Anticommutation bounds for the Kitaev model in a field on an 8-site fragment of the honeycomb lattice

With Pauli matrices X, Y, Z on 8 sites, H is the sum of
−3XᵢXⱼ on i–j = 1–2, 5–7, 6–8
−2YᵢYⱼ on i–j = 1–3, 2–4, 5–6
−2ZᵢZⱼ on i–j = 3–5, 4–6
−Zᵢ on every site
Bound its lowest eigenvalue E₀.

Bounds, including those on the stars' eigenvalues, are rounded outwards (lower ones down, upper ones up). Percentages come from the printed bounds.

The 16 terms alone give E₀ ≥ −3×3 − 5×2 − 8×1 = −27. If strings P anticommute in pairs, (Σ cP)² = Σ c². Split H into such groups, and add up their minima:
  −3X₁X₂ − 2Y₁Y₃ − Z₁ ≥ −√14
  −3X₅X₇ − 2Y₅Y₆ − 2Z₃Z₅ ≥ −√17
  −3X₆X₈ − 2Z₄Z₆ ≥ −√13
  −2Y₂Y₄ − Z₄ ≥ −√5
  the 6 terms left, one by one, ≥ −6
So E₀ ≥ −√14 − √17 − √13 − √5 − 6×1 ≥ −19.707.

Halving some terms between two groups does better:
  −1.5X₁X₂ − Y₁Y₃ − Z₁ ≥ −√4.25
  −1.5X₁X₂ − Y₂Y₄ − Z₂ ≥ −√4.25
  −1.5X₅X₇ − Y₅Y₆ − 2Z₃Z₅ ≥ −√7.25
  −1.5X₅X₇ − Z₅ ≥ −√3.25
  −1.5X₆X₈ − Y₅Y₆ − 2Z₄Z₆ ≥ −√7.25
  −1.5X₆X₈ − Z₆ ≥ −√3.25
  −Y₁Y₃ − Z₃ ≥ −√2
  −Y₂Y₄ − Z₄ ≥ −√2
  −Z₇ ≥ −1
  −Z₈ ≥ −1
So E₀ ≥ −2×√4.25 − 2×√7.25 − 2×√3.25 − 2×√2 − 2×1 ≥ −17.943.

Or split H into stars, each with the field on a site and half of each of its bonds. Their lowest eigenvalues are at least −2.062 for {1,2}, −2.237 for {3,4}, −2.693 for {5,6} and −1.803 for {7,8}, so E₀ ≥ −17.59.

From above, take a stabilizer state with Z₃ = Z₄ = Z₅ = Z₆ = Z₇ = Z₈ = X₁X₂ = +1. Then Z₃Z₅ = Z₃·Z₅ = +1 and Z₄Z₆ = Z₄·Z₆ = +1. The other 7 terms average 0, as each anticommutes with one of these (X₅X₇ with Z₅, X₆X₈ with Z₆, Y₁Y₃ with Z₃, Y₂Y₄ with Z₄, Y₅Y₆ with Z₅, Z₁ with X₁X₂, Z₂ with X₁X₂). So E₀ ≤ −3 − 2×2 − 6×1 = −13.

Diagonalization certifies −16.61732 ≤ E₀ ≤ −16.61731. Relative to that upper bound, the groups are 8.0% off, the stars 5.9% and the stabilizer state 22%. A moment bound minimizes ⟨H⟩ requiring only ⟨O†O⟩ ≥ 0, for O in the span of 1 and:
  the 24 single Paulis (36 moments after symmetry): E₀ ≥ −19.787, 19% off
  the 16 terms, knowing only which anticommute (Lovász): E₀ ≥ −17.148, 3.2% off
  the terms, with their true products (59 moments): E₀ ≥ −16.920, 1.8% off
  + all strings on a site or bond (234 moments): E₀ ≥ −16.629, 0.070% off
  + products of touching terms (276 moments): E₀ ≥ −16.6209, 0.022% off
  + products of any two terms (694 moments, 0.9 s): E₀ ≥ −16.61732, <0.001% off

Uncertified means of each type of term:
term | Lovász | last relaxation | a ground state
XX | 0.616 | 0.636 | 0.636
YY | 0.473 | 0.336 | 0.336
ZZ | 0.770 | 0.715 | 0.715
Z | 0.712 | 0.753 | 0.753